Certified correlations of the spin-½ Heisenberg two-leg ladder with ring exchange

Each cell n ∈ ℤ has spins aₙ and bₙ of length ½ (ħ = 1), and

H = Σₙ [aₙ·aₙ₊₁ + bₙ·bₙ₊₁ + 0.75 aₙ·bₙ + 0.2 R(aₙ, bₙ, bₙ₊₁, aₙ₊₁)],

where R is the cyclic permutation of four spins plus its inverse. Bound the mean of O = bₙ·aₙ₊₁, averaged over n, in every ground state, and then other correlations.

Bounds, including those on probabilities, are rounded outwards (lower ones down, upper ones up). Widths and probabilities come from the printed bounds.

The spectrum of O runs from −0.75 to 0.25. A matrix-product state of bond dimension χ = 48 has energy at most U = −1.0085 per cell. A ground state of H is a trial state for H + tΣₙO, so if that operator's energy is at least L(t), then t⟨O⟩ ≥ L(t) − U.

For t = 0.5, that operator is the sum of the translates of

K = 0.7 a₂·a₃ + 0.3 a₃·a₄ + 0.3 b₁·b₂ + 0.7 b₂·b₃ + 0.375 a₂·b₂ + 0.375 a₃·b₃ + 0.2 R(a₂, b₂, b₃, a₃) + 0.1 b₁·a₂ + 0.3 b₂·a₃ + 0.1 b₃·a₄.

The sectors of K begin at −1.0625 for total spin 0, −1.0691 for 1, −0.767 for 2 and 1.2125 for 3. So ⟨O⟩ ≥ (−1.070 + 1.0085)/0.5 ≥ −0.123.

Averaged over translations, any state's density matrix on the consecutive sites b₁, a₂, b₂, a₃, b₃, a₄, b₄, a₅, b₅, a₆ (written b₁…a₆) has equal marginals on its first and last eight spins. Minimizing the energy over all such matrices, at round values of t picked with hindsight from the optimization below, gives:

t | L(t) | ⟨O⟩
−5 | −2.216 | ≤ 0.242
−2 | −1.483 | ≤ 0.238
−1 | −1.249 | ≤ 0.241
0.2 | −1.0061 | ≥ 0.012
0.5 | −0.971 | ≥ 0.075
1 | −1.081 | ≥ −0.073

With t optimized for each side, and shown rounded, the interval closes as follows. Each row rests on separate certificates, which are not printed. At infinite t, H drops out, which leaves a bound on O alone, such as an end of its spectrum. Widths are fractions of the operator's spectral range.

best cluster tried of each length, by L(0) | L(0) | best t (lower, upper) | ⟨O⟩ | width | time
a₁…b₂ | −1.301 | 1.21, −∞ | −0.504 to 0.25 | 75% | 0.05 s
a₁…a₃ | −1.192 | 0.87, −∞ | −0.235 to 0.25 | 49% | 0.07 s
b₁…a₄ | −1.136 | 0.644, −19 | −0.082 to 0.25 | 33% | 0.09 s
a₁…a₄ | −1.091 | 0.757, −12 | −0.029 to 0.25 | 28% | 0.1 s
a₁…b₄ | −1.081 | 0.581, −12 | 0.022 to 0.25 | 23% | 0.2 s
a₁…a₅ | −1.051 | 0.535, −2.7 | 0.058 to 0.242 | 18% | 0.3 s
b₁…a₆ | −1.039 | 0.51, −1.715 | 0.076 to 0.237 | 16% | 1 s

Without any U, b₁…a₆ allows −0.75 to 0.25; with U = −0.687 (χ = 1), −0.371 to 0.25; with U = −0.84 (χ = 2), −0.176 to 0.25; with U = −0.974 (χ = 4), 0.015 to 0.249; with U = −1.0019 (χ = 8), 0.064 to 0.241.

The same method bounds other means. The last two columns, from the density matrix that gives L(0) and from the trial state, are uncertified.

operator | spectral range | proved on b₁…a₆ | width | at L(0) | trial state
aₙ·aₙ₊₁ | 1 | −0.448 to −0.335 | 11% | −0.409 | −0.389
aₙ·bₙ | 1 | −0.323 to −0.089 | 23% | −0.202 | −0.216
R(aₙ, bₙ, bₙ₊₁, aₙ₊₁) | 4 | −0.888 to 0.200 | 27% | −0.345 | −0.345
bₙ·aₙ₊₁ | 1 | 0.076 to 0.237 | 16% | 0.177 | 0.182
bₙ·aₙ₊₂ | 1 | −0.327 to −0.100 | 23% | −0.215 | −0.191
aₙ·aₙ₊₂ | 1 | 0.045 to 0.238 | 19% | 0.166 | 0.157
bₙ·aₙ₊₃ | 1 | 0.046 to 0.228 | 18% | 0.170 | 0.133
aₙ·aₙ₊₃ | 1 | −0.334 to 0.007 | 34% | −0.157 | −0.131
bₙ·aₙ₊₄ | 1 | −0.324 to −0.002 | 32% | −0.215 | −0.116

These averages over n have consequences. The spins aₙ and aₙ₊₁ are entangled for at least some n, as −0.335 < −0.25, the limit for separable states, and form a singlet with mean probability 58.5 to 69.8%. The signs of ⟨R(aₙ, bₙ, bₙ₊₁, aₙ₊₁)⟩ and ⟨aₙ·aₙ₊₃⟩ stay open.